Ground state of 13 particles with the Yukawa repulsion exp(−2r)/r on an open cylinder

13 identical classical particles lie on the cylinder ρ = 1, 0 ≤ z ≤ 2 (ρ is the distance from the z axis). Each of the 78 pairs adds v = exp(−2r)/r, with r the straight-line distance. Enclose the lowest energy E₀ over all configurations.

Bounds are rounded outwards (lower ones down, upper ones up). Gaps come from the printed bounds.

The tangent in r² at r = 2.08 gives v ≥ 0.026863 − 0.0044748r² (rounded outwards). All points lie in a ball of squared radius 2, so Σ_pairs r² ≤ 338, and E₀ ≥ 0.58. A regular 13-gon at ρ = 1 has the distances 0.479, 0.929, 1.326, 1.646, 1.87, 1.985. Unrounded, they give v = 0.802, 0.168, 0.0531, 0.0226, 0.0127, 0.00950, so E₀ ≤ 13.9.

The best of 600 numerical descents (point group C2v), with its particles grouped by place on the meridian, and with distances and energies from the unrounded positions:
particles | ρ | z | azimuths φ (°) | nearest r | Σv within
5 | 1 | 0 | 0 66 141 207 283 | 1.09 to 1.24 | 0.4747
3 | 1 | 1 | 103 238 329 | 1.14 to 1.19 | 0.0680
5 | 1 | 2 | 0 66 141 207 283 | 1.09 to 1.24 | 0.4747
Pairs between rows add 0.5537 (1 with 2), 0.1021 (1 with 3), 0.5537 (2 with 3). The total, verified and rounded up, gives E₀ ≤ 2.227.

Let K(x, x′) = Σ_m K_m(s, s′) cos m(φ − φ′), s being the place on the meridian. If each K_m is a positive semidefinite form in a few functions of s, then Σ_ij K, with i = j included, is a sum of squares. Subtracting it and sharing the one-body terms among the pairs gives E₀ ≥ 78 min [v − 2K(x, x′) + W(x) + W(x′)] with W = −K(x, x)/12. With functions adapted to the trial configuration above, a semidefinite program picks K at sampled positions, and the minimum is then bounded rigorously on small cells that cover all positions. Its dual, the relaxed optimum, is a pair distribution that no configuration need have. The table gives its (uncertified) particle count and mean z in zones cut midway between the rows above. Gaps are relative to 13a|v′(a)| = 4.29, with a = 1.09 the median nearest distance.
functions for m = 0, 1, … | relaxed optimum | lower bound | gap | seconds
3 2 1 | 6.48 at 0.05, 0.09 at 1.1, 6.43 at 1.95 | 1.234 | 23% | 7.1
4 3 2 1 | 5.34 at 0.01, 2.33 at 1, 5.33 at 1.99 | 1.713 | 12% | 6.2
5 4 4 3 2 1 | 4.75 at ≈0, 3.51 at 1, 4.74 at 2 | 2.173 | 1.3% | 7.5
7 6 6 5 4 4 3 1 | 4.77 at ≈0, 3.46 at 1, 4.77 at 2 | 2.196 | 0.72% | 8.8
9 8 8 8 7 7 6 5 4 3 1 | 4.78 at ≈0, 3.44 at 1, 4.78 at 2 | 2.196 | 0.72% | 10

A harmonic costs nothing on a thin ring where its own sum vanishes. On the trial's first row of 5, the unrounded angles give Σ_ij cos m(φ − φ′) = 0.02, 0.07, 0.22, 0.21, 23.28, 0.57, 0.52, 1.96, 0.77, 18.69 for m = 1 to 10. Of the best kernel's gap of 0.031 (with shares from unrounded values), 72% is the trial's Σ_ij K, led by m = 2 (20%), m = 3 (17%), m = 0 (15%) and m = 1 (13%). Passing from sampled positions to whole cells loses 2%, and the rest is pairs above the minimum.

The number n of particles with 0.5 < z < 1.5 is 3 in the trial and 3.44 in the best kernel's relaxed optimum. Once n is fixed, pairs with two, one or no particles there can have separate minima. For n = 3 a new kernel gives 3 × 0.015356 + 30 × 0.027183 + 45 × 0.029937 ≥ 2.208. One more kernel is made for n = 0 to 2 together and one for n = 4 to 13 together (23 s in all), and each n takes the best bound from any kernel, the earlier ones included:
n | E, at least
0 | 2.403
1 | 2.343
2 | 2.274
3 | 2.208
4 | 2.206
5 | 2.245
6 to 13 | 2.283
Bounds above 2.227 rule out all but n = 3 and 4 for a ground state. In all, 2.206 ≤ E₀ ≤ 2.227, a gap of 0.49% against the tangent's 38%.